Sturmian bounds for Li₄H₄¹⁵⁺ as a piece of the simple cubic lattice

Nuclei 1–8, of charges 1, 3, 1, 3, 1, 3, 3, 1, are fixed at (0,1,0), (0,1,1), (1,0,0), (1,0,1), (1,1,1), (1,2,1), (2,1,1) and (2,2,1), in units of 0.6. An electron in ℝ³, at distances r₁, …, r₈ from them, has H = −½Δ − 1/r₁ − 3/r₂ − 1/r₃ − 3/r₄ − 1/r₅ − 3/r₆ − 3/r₇ − 1/r₈ in atomic units. We enclose its ground energy E.

Bounds are rounded outwards (lower ones down, upper ones up), and the ratios Mv/v up for E's lower bound and down for its upper one. Gaps and percentages of −E come from the printed bounds.

The point group Cs makes the sites within {1,3}, {2,4} and {6,7} equivalent. The table gives the distances Rᵢⱼ, the potential of the other charges Zⱼ, and ⟨H⟩ (rounded up) in each nucleus's own 1s orbital. Distances, overlaps and matrices are shown rounded, but used unrounded.
site | to 1 | to 2 | to 3 | to 4 | to 5 | to 6 | to 7 | to 8 | Σ Zⱼ/Rᵢⱼ | 1s energy
1 | 0 | 0.6 | 0.849 | 1.04 | 0.849 | 1.04 | 1.34 | 1.47 | 16.0 | −11.4
2 | 0.6 | 0 | 1.04 | 0.849 | 0.6 | 0.849 | 1.2 | 1.34 | 14.6 | −18.6
5 | 0.849 | 0.6 | 0.849 | 0.6 | 0 | 0.6 | 0.6 | 0.849 | 23.5 | −13.1
6 | 1.04 | 0.849 | 1.34 | 1.2 | 0.6 | 0 | 0.849 | 0.6 | 14.6 | −18.6
8 | 1.47 | 1.34 | 1.47 | 1.34 | 0.849 | 0.6 | 0.6 | 0 | 17.0 | −11.3
Site 2 gives E ≤ −18.6, and merging all 16 units of charge gives E ≥ −128.

In the inner product of −½Δ + k²/2, k/rᵢ = Σₙ Pᵢₙ/n, where Pᵢₙ projects on the n² Sturmians of shell n about site i (hydrogen orbitals, all with exponent k). So H ≥ −k²/2 exactly when K = Σ ZᵢPᵢₙ/n is at most k (Birman–Schwinger). Past shell N, replacing 1/n by 1/(N+1) raises K and gives a lower bound on E, while replacing it by 0 gives an upper bound. As Σₙ Pᵢₙ = 1, either leaves a finite matrix.

For N = 1, K ≤ 8 + ½Σ ZᵢPᵢ₁, and that sum's nonzero eigenvalues are those of Mᵢⱼ = S(Rᵢⱼ)Zⱼ, with the overlap S(R) = (1+kR)e^(−kR). For a positive v, the top one lies between the least and greatest (Mv)ᵢ/vᵢ (Collatz–Wielandt). At k = 9.6, S(0.6) = 0.021, S(0.849) = 0.0027, S(1.04) = 0.00051 and the rest are under 0.0005. Here are M, with its columns summed over equivalent sites, and a v:
M | 1,3 | 2,4 | 5 | 6,7 | 8 | v | Mv/v
1 | 1.003 | 0.065 | 0.003 | 0.002 | <0.001 | 1 | 1.073
2 | 0.022 | 3.008 | 0.021 | 0.008 | <0.001 | 1 | 3.060
5 | 0.005 | 0.128 | 1 | 0.128 | 0.003 | 1 | 1.264
6 | 0.001 | 0.008 | 0.021 | 3.008 | 0.021 | 1 | 3.060
8 | <0.001 | <0.001 | 0.003 | 0.128 | 1 | 1 | 1.131
So K ≤ 8 + 3.060/2 ≤ 9.6, and E ≥ −46.08.
For the upper bound, K ≥ Σ ZᵢPᵢ₁. At k = 4.2, S(0.6) = 0.283, S(0.849) = 0.129, S(1.04) = 0.068, S(1.2) = 0.039, S(1.34) = 0.024 and S(1.47) = 0.015. Here are M, with its columns summed over equivalent sites, and a v:
M | 1,3 | 2,4 | 5 | 6,7 | 8 | v | Mv/v
1 | 1.129 | 1.054 | 0.129 | 0.276 | 0.015 | 2 | 4.800
2 | 0.351 | 3.388 | 0.283 | 0.505 | 0.024 | 5 | 4.331
5 | 0.259 | 1.699 | 1 | 1.699 | 0.129 | 5 | 4.579
6 | 0.092 | 0.505 | 0.283 | 3.388 | 0.283 | 5 | 4.382
8 | 0.030 | 0.142 | 0.129 | 1.699 | 1 | 3 | 4.304
So K reaches 4.304 ≥ 4.2, and E ≤ −8.82.

More shells, with k tuned, give these bounds in interval arithmetic. Only functions invariant under Cs are needed, as the ground state is positive.
N | functions | tail 16/(N+1) | lower | upper | gap/(−E) | time
1 | 5 | 8 | −45.3 | −9.2 | 164% | 30 ms
2 | 23 | 16/3 | −27.9 | −14.0 | 63% | 30 ms
3 | 62 | 4 | −23.4 | −18.3 | 23% | 30 ms
4 | 130 | 16/5 | −22.5 | −20.8 | 7.7% | 40 ms
6 | 385 | 16/7 | −22.13 | −21.84 | 1.3% | 0.1 s
8 | 852 | 16/9 | −22.07 | −21.93 | 0.64% | 0.7 s
10 | 1595 | 16/11 | −22.040 | −21.976 | 0.29% | 3.0 s
From N = 6 to 10 the gap falls like N^−3.0. The upper bound passes site 2's −18.6 by N = 4. An uncertified Ritz calculation in 416 Gaussians gives −22.016.

A cut only misprices the weight beyond it. Here, uncertified, are the N = 10 trial state's weights ⟨Pᵢₙ⟩ in percent, the Gaussians' ⟨1/rᵢ⟩ = −∂E/∂Zᵢ, and the same derivative of the N = 2 lower bound.
site | n=1 | 2 | 3 | 4 | 5 | 6 | n>6 | ⟨1/rᵢ⟩ | at N=2
1 | 1.8 | 11.0 | 28.4 | 32.5 | 17.1 | 4.8 | 4.4 | 1.18 | 2.27
2 | 13.7 | 22.8 | 29.8 | 22.0 | 7.4 | 1.6 | 2.7 | 1.71 | 3.28
5 | 32.1 | 43.3 | 19.6 | 1.8 | 2.0 | 0.3 | 0.9 | 2.44 | 2.60
6 | 13.9 | 23.1 | 30.0 | 21.9 | 7.0 | 1.4 | 2.7 | 1.72 | 3.44
8 | 2.7 | 13.8 | 28.2 | 27.2 | 15.9 | 7.3 | 4.9 | 1.23 | 2.35
So ⟨−½Δ⟩ ≈ −22.02 + 2×1.18 + 6×1.71 + 2.44 + 6×1.72 + 1.23 ≈ 4.6. Cutting only some sites from 8 shells to 2 drops the lower bound from −22.07 to −23.59 for {2,4} (6.9% of −E), −23.54 for {6,7} (6.7%), −22.69 for {1,3} (2.8%), −22.37 for {8} (1.4%) and −22.10 for {5} (0.14%).

Taking one nucleus away, with the others fixed, releases its repulsion less the rise in E:
removed | N | new E | repulsion lost | net energy released
1 | 7 | [−20.95, −20.77] | [16.047, 16.048] | [14.77, 15.03]
2 | 7 | [−18.11, −17.94] | [43.836, 43.837] | [39.73, 39.98]
5 | 9 | [−19.757, −19.656] | [23.535, 23.536] | [21.15, 21.32]
6 | 7 | [−18.08, −17.91] | [43.836, 43.837] | [39.70, 39.95]
8 | 9 | [−20.887, −20.806] | [17.011, 17.012] | [15.77, 15.93]
These bounds don't decide whether losing 2 or 6 releases most.